Bound states of a network with six attractive vertices and one lead

The wires are AB, AC, BD, EG, FH, IJ, IK, KL of length 1; CL, DE, DF, HI of length 2. A half-infinite lead starts at K. A continuous ψ has the energy ∫ψ′² + Σαψ(vertex)², with α = −1 at A, B, C, F, H and L; α = 0 at G, I, J and K; α = 2 at D and E. Count the levels λ = −κ² below the continuum, and bound them.

Bounds on λ and κ are rounded outwards (lower ones down, upper ones up), and for the supersolution κ coth κℓ is rounded down and κ/sinh κℓ up. Percentages and factors come from the printed bounds, and are rounded up.

For given vertex values, named after the vertices, the least energy is approached with ψ linear on the wires and nearly constant on the leads:

A² + B² + C²/2 + 4D² + 7E²/2 + F²/2 + G² + H²/2 + 5I²/2 + J² + 2K² + L²/2 − 2AB − 2AC − 2BD − CL − DE − DF − 2EG − 2FH − HI − 2IJ − 2IK − 2KL
= (G − E)² + (5/2)(E − D/5)² + (J − I)² + (A − B − C)² − (1/2)(C + 2B + L)² + 2(B − D/2 + L/2)² + (17/5)(D − 5F/34 + 5L/34)² + (29/68)(F − 68H/29 + 5L/29)² − (107/58)(H + 29I/107 − 10L/107)² + (175/107)(I − 107K/175 − L/35)² + (243/175)(K − 20L/27)² − (1/3)L².

With three negative squares, there are exactly three negative levels.

Cutting every wire at its midpoint lowers all levels, and forcing ψ = 0 at a vertex's neighbours raises the lowest. Either way, each attractive vertex is left at the centre of a star, whose κ solves one equation.

vertex | cut star | pinned star
A, B | κ[2 tanh(κ/2)] = 1, κ ≤ 1.044 | unbound: Σ1/ℓ = 2 ≥ 1
C, F, H, L | κ[tanh(κ/2) + tanh(κ)] = 1, κ ≤ 0.888 | unbound: Σ1/ℓ = 3/2 ≥ 1

So λ₁ ≥ −1.09. No pinned star binds, though the network does.

For given vertex values, the least energy plus κ²∫ψ² is a quadratic form. Its matrix Q has the diagonal α + κ×(leads) + Σκ coth κℓ and the off-diagonals −κ/sinh κℓ. At κ = 0.84, (κ coth κℓ, κ/sinh κℓ) is (1.224, 0.892) for ℓ = 1; (0.900, 0.325) for ℓ = 2. Rounded down and applied to (50, 36, 45, 8, 1, 11, 1, 10, 4, 3, 6, 18), Q gives

A: 1.448×50 − 0.892×(36 + 45) = 0.148
B: 1.448×36 − 0.892×(50 + 8) = 0.392
C: 1.124×45 − 0.892×50 − 0.325×18 = 0.13
D: 5.024×8 − 0.892×36 − 0.325×(1 + 11) = 4.18
E: 4.124×1 − 0.325×8 − 0.892×1 = 0.632
F: 1.124×11 − 0.325×8 − 0.892×10 = 0.844
G: 1.224×1 − 0.892×1 = 0.332
H: 1.124×10 − 0.892×11 − 0.325×4 = 0.128
I: 3.348×4 − 0.325×10 − 0.892×(3 + 6) = 2.114
J: 1.224×3 − 0.892×4 = 0.104
K: 3.288×6 − 0.892×(4 + 18) = 0.104
L: 1.124×18 − 0.325×45 − 0.892×6 = 0.255

Such a positive vector with no negative row (a supersolution) makes Q positive semidefinite, so λ₁ ≥ −0.7056. In general Q has one negative pivot for each level below −κ². Take the pivots from A to L.

At κ = 0.832 they are 1.44, 0.888, 0.216, 2.67, 4.07, 1.07, 1.02, 0.372, 3.05, 0.959, 2.94, 0.029, and at 0.831 the negative one is L's −0.0013, so −0.6923 ≤ λ₁ ≤ −0.6905.
At κ = 0.712 they are 1.33, 0.689, −0.266, 6.26, 3.94, 0.942, 0.949, 0.064, 1.06, 0.363, 0.471, 0.694, and at 0.711 the negative ones are C's −0.27 and K's −0.71, so −0.5070 ≤ λ₂ ≤ −0.5055.
At κ = 0.293 they are 1.06, 0.137, −6.49, 3.78, 3.53, 0.524, 0.752, −1.27, 2.79, 0.680, 1.82, 0.00022, and at 0.292 the negative ones are C's −6.5, H's −1.3 and L's −0.0013, so −0.08585 ≤ λ₃ ≤ −0.08526.

Against those upper bounds, κ² of the deepest cut stars overstates the binding energies by at most 58%, a factor of 2.2 and a factor of 9.3, and the supersolution, with κ set just above the numerical ground state's, overstates the first by at most 2.2%.